Bose–Bose mixture on the square brush at filling 1/2 + 1/2

Each site of the infinite square brush (a square lattice of A sites, each with one B site hanging from it) holds any number of bosons a and b, with n = n_a + n_b. An A site (1/2 of all) has 4 square bonds and 1 pendant bond, and a B site has 1 pendant bond.
H = −Σ_square K_ij − 2 Σ_pendant K_ij + Σ u_i, with K_ij = a_i†a_j + ¼b_i†b_j + h.c. and u = 3n_a(n_a − 1) + 3n_b(n_b − 1) + 12n_a n_b.
Bound e, the lowest energy per site at mean density ⟨n_a⟩ = 1/2 and ⟨n_b⟩ = 1/2.

Bounds and percentage ranges are rounded outwards (lower ends down, upper ends up). Gaps and other percentages come from the printed numbers.

Anderson's bound writes H as a sum of overlapping cluster Hamiltonians h, each at least its lowest level. A chemical potential handles the density: replacing u by v = u + 0.51n_a − 1.34n_b shifts e by −0.415. Each h conserves N = Σ n, so small N can be diagonalized (levels at or near the minimum are rounded down, to certified floors). For the tail of large N, h is bounded by a sum of one-site floors, since K_ij ≤ κ_i + κ_j with κ = n_a + ¼n_b, and minimizing over the composition gives u ≥ 3n² − 3n. Of the coefficients of n_a and n_b, the lower is used for n.
A square bond has h = −K₁₂ + (1/6)(v₁ + v₂). On |a, b⟩, |ab, 0⟩ (symmetrized) it is [−83/600, −5/4; −5/4, 1117/600]. For N = 0…4 the lowest levels, with their (N_a, N_b), are 0, −0.915 (1, 0), −1.3916 (2, 0), −1.3908 (3, 0), −0.907 (4, 0). For whole n the floor is 0.5n² − 1.415n ≥ n − 2.83 on each end, so h ≥ N − 5.66, which is at least −0.66 from N = 5 on.
A pendant bond, from A to B, has h = −2K₁₂ + (1/3)v₁ + v₂. On |0, ab⟩, |b, a⟩, |a, b⟩, |ab, 0⟩ it is [11.17, −1/2, −2, 0; −1/2, 19/300, 0, −2; −2, 0, −1.17, −1/2; 0, −2, −1/2, 1117/300]. For N = 0…3 the lowest levels, with their (N_a, N_b), are 0, −1.667 (1, 0), −2.039 (0, 2), −0.901 (3, 0). For whole n the floor is n² − 2.83n ≥ 3n − 8.49 on A and 3n² − 4.84n ≥ 3n − 4.84 on B, so h ≥ 3N − 13.33, which is at least −1.33 from N = 4 on.
So e ≥ 0.415 − 1.3916 + 1/2 × (−2.039) ≥ −1.997.

Trial states bound e from above. The best Gutzwiller product of one-site states that was found without phase separation has probabilities P(0), P(1), … ≈ 0.246, 0.550, 0.185, 0.018, 0.001, <0.001, … with |⟨a⟩| = 0.93 and |⟨b⟩| = 0 on A, and <0.001, 0.977, 0.023, <0.001, … with |⟨a⟩| = 0.15 and |⟨b⟩| = 0 on B. From its unrounded amplitudes, on-site energy 0.8699 and hopping −1.9988 give e ≤ −1.128. Products of clusters of 2 sites, holding all the pendant bonds, give −1.161. Separating the species, each at density 1, in a cluster product and a Mott state dressed with particle–hole pairs, gives 1/2 × (−2.297) + 1/2 × (−0.117), or e ≤ −1.207.

In the table, a cluster's bonds first have equal weights within a class, each with its share of its ends. Then each u, n_a, n_b and bond gets its own weight. The chemical potential is optimized for every entry. Sectors up to the listed N (lower for a row's smaller clusters) are certified one by one, on symmetric states, which hold the lowest level by Perron–Frobenius. Gaps from the reweighted bounds to −1.207 are relative to T = 2.03, the size of the retained hopping energy in the phase-separated state.
clusters | sites | N ≤ | states in the largest sector | e ≥ (equal) | e ≥ (reweighted) | gap | seconds
bonds | 2, 2 | 18 | 100 | −1.996 | −1.649 | 22% | 2
pairs of adjacent bonds of one class + pendant bonds | 3, 2 | 10 | 225 | −1.896 | −1.523 | 16% | 1
4-rings + pendant bonds | 4, 2 | 10 | 428 | −1.849 | −1.480 | 13% | 1

Once averaged over the lattice's symmetries, a state has the same ⟨n⟩, ⟨u⟩ and ⟨K⟩ throughout each class, and reweighting exploits that. The optimum of the equally weighted 4-rings + pendant bonds has these uncertified averages:
part | averages | its best share of the class's u or K
α: 4 A sites of degree 2 | ⟨n⟩ = 1.09, ⟨u⟩ = 1.86 | 0.88
4 square bonds α–α | ⟨K⟩ = 2.05 | 1.00
β: 1 A site of degree 1 | ⟨n⟩ = 1.09, ⟨u⟩ = 0.67 | 0.12
γ: 1 B site of degree 1 | ⟨n⟩ = 0.91, ⟨u⟩ = 0.15 | 1.00
1 pendant bond β–γ | ⟨K⟩ = 0.61 | 1.00
After reweighting, ⟨u⟩ = 1.28 on A sites, ⟨K⟩ = 1.25 on square bonds, ⟨u⟩ = 0.32 on B sites and ⟨K⟩ = 1.03 on pendant bonds. Leaving the weights of n or of u unoptimized gives −1.763 or −1.587. With all weights free, also making equivalent sites agree on every P(n) up to n = 4 gives −1.479. Thus −1.479 ≤ e ≤ −1.207, and the Gutzwiller bound is too high by 3.8% to 18% of T.

With the hopping scaled by s, using reweighted 4-rings + pendant bonds:
s | e ≥ | Gutzwiller e ≤
1/4 | −0.127 | 0.000
1/2 | −0.464 | −0.233
3/4 | −0.935 | −0.649
5/4 | −2.070 | −1.642
3/2 | −2.687 | −2.177
2 | −3.991 | −3.284
As e is concave in s, the true hopping energy at s = 1 is at least (−3.991 + 1.207)/1 = −2.784 and at most (−1.207 + 0.464)/0.5 = −1.486.